Casimir bounds for a Heisenberg magnet on the infinite diamond-decorated square lattice

Site i has spin sᵢ and spin vector Sᵢ (ħ = 1), for which its name also stands. Letters name the sites of a cell, subscripts give the cell's coordinates, and H is the sum of h over all translations. Enclose the ground-state energy per cell, e₀, for
  h = 3a₀₀·b₀₀ + 3a₀₀·c₀₀ + 3a₁₀·b₀₀ + 3a₁₀·c₀₀ + 3a₀₀·d₀₀ + 3a₀₀·f₀₀ + 3a₀₁·d₀₀ + 3a₀₁·f₀₀ + 5b₀₀·c₀₀ + 5d₀₀·f₀₀, with all spins 1/2

Giving each term its own lowest eigenvalue, e₀ ≥ −51/2. Larger blocks can do better, and the addition of angular momenta solves some of them. Translates of a term count as the same term.

If the spins of two groups of sites add up to p ≥ q, the scalar product of their spin vectors is at least −q(p + 1). Allowing stars (a site with some of its neighbours), write h as the sum of the left sides in
  (1/2)a₁₁·(d₁₀ + f₁₀ + b₀₁ + c₀₁ + b₁₁ + c₁₁ + d₁₁ + f₁₁) ≥ −(1/2)·(1/2)·5 = −5/4
  (5/2)b₀₀·(a₀₀ + c₀₀ + a₁₀) ≥ −(5/2)·(1/2)·(5/2) = −25/8
  (5/2)c₀₀·(a₀₀ + b₀₀ + a₁₀) ≥ −25/8
  (5/2)d₀₀·(a₀₀ + f₀₀ + a₀₁) ≥ −25/8
  (5/2)f₀₀·(a₀₀ + d₀₀ + a₀₁) ≥ −25/8
The shared terms add up: 1/2 + 5/2 = 3 for a₀₁·d₀₀, a₀₁·f₀₀, a₁₀·b₀₀, a₁₀·c₀₀, a₀₀·b₀₀, a₀₀·c₀₀, a₀₀·d₀₀, a₀₀·f₀₀; 5/2 + 5/2 = 5 for b₀₀·c₀₀, d₀₀·f₀₀. So e₀ ≥ −55/4 = −13.75.

Over all pairs of a group with total spin S, Σ Sᵢ·Sⱼ = [S(S+1) − Σ sᵢ(sᵢ+1)]/2. Allowing fully connected groups, write h as the sum of the left sides in
  (1/2)a₁₁·(d₁₀ + f₁₀ + b₀₁ + c₀₁ + b₁₁ + c₁₁ + d₁₁ + f₁₁) ≥ −5/4
  (5/2)[a₀₀·b₀₀ + a₀₀·c₀₀ + b₀₀·c₀₀] ≥ (5/2)(3/4 − 3·(3/4))/2 = −15/8
  (5/2)[a₀₀·d₀₀ + a₀₀·f₀₀ + d₀₀·f₀₀] ≥ −15/8
  (5/2)[b₀₀·c₀₀ + b₀₀·a₁₀ + c₀₀·a₁₀] ≥ −15/8
  (5/2)[d₀₀·f₀₀ + d₀₀·a₀₁ + f₀₀·a₀₁] ≥ −15/8
Here 1/2 + 5/2 = 3 for a₀₁·d₀₀, a₀₁·f₀₀, a₁₀·b₀₀, a₁₀·c₀₀, a₀₀·b₀₀, a₀₀·c₀₀, a₀₀·d₀₀, a₀₀·f₀₀; 5/2 + 5/2 = 5 for b₀₀·c₀₀, d₀₀·f₀₀. So e₀ ≥ −35/4 = −8.75. Allowing bipartite blocks (two groups with every bond between them) gains nothing.

For an upper bound, take the state, repeated under the translations (x, y) with x even, with
  a₁₀ + a₂₀ (spin 1) and b₁₀ + c₁₀ (spin 1) coupled to spin 0, with scalar product −2
  the singlets b₀₀·c₀₀ = d₀₀·f₀₀ = d₁₁·f₁₁ = −3/4
In a group of sites at its largest spin p, Sᵢ acts as sᵢ/p times the group's spin, and an inner bond gives sᵢsⱼ. A bond between separate factors of the state gives ⟨Sᵢᶻ⟩⟨Sⱼᶻ⟩. Two cells give e₀ ≤ [5·(−3/4) + 5·(−3/4) + 3·(−1/2) + 3·(−1/2) + 3·(−1/2) + 3·(−1/2) + 5·(1/4) + 5·(−3/4)]/2 = −8.

Hence −8.75 ≤ e₀ ≤ −8, a gap of 9.4% of the trial energy's depth below the spectrum's mean (at 0).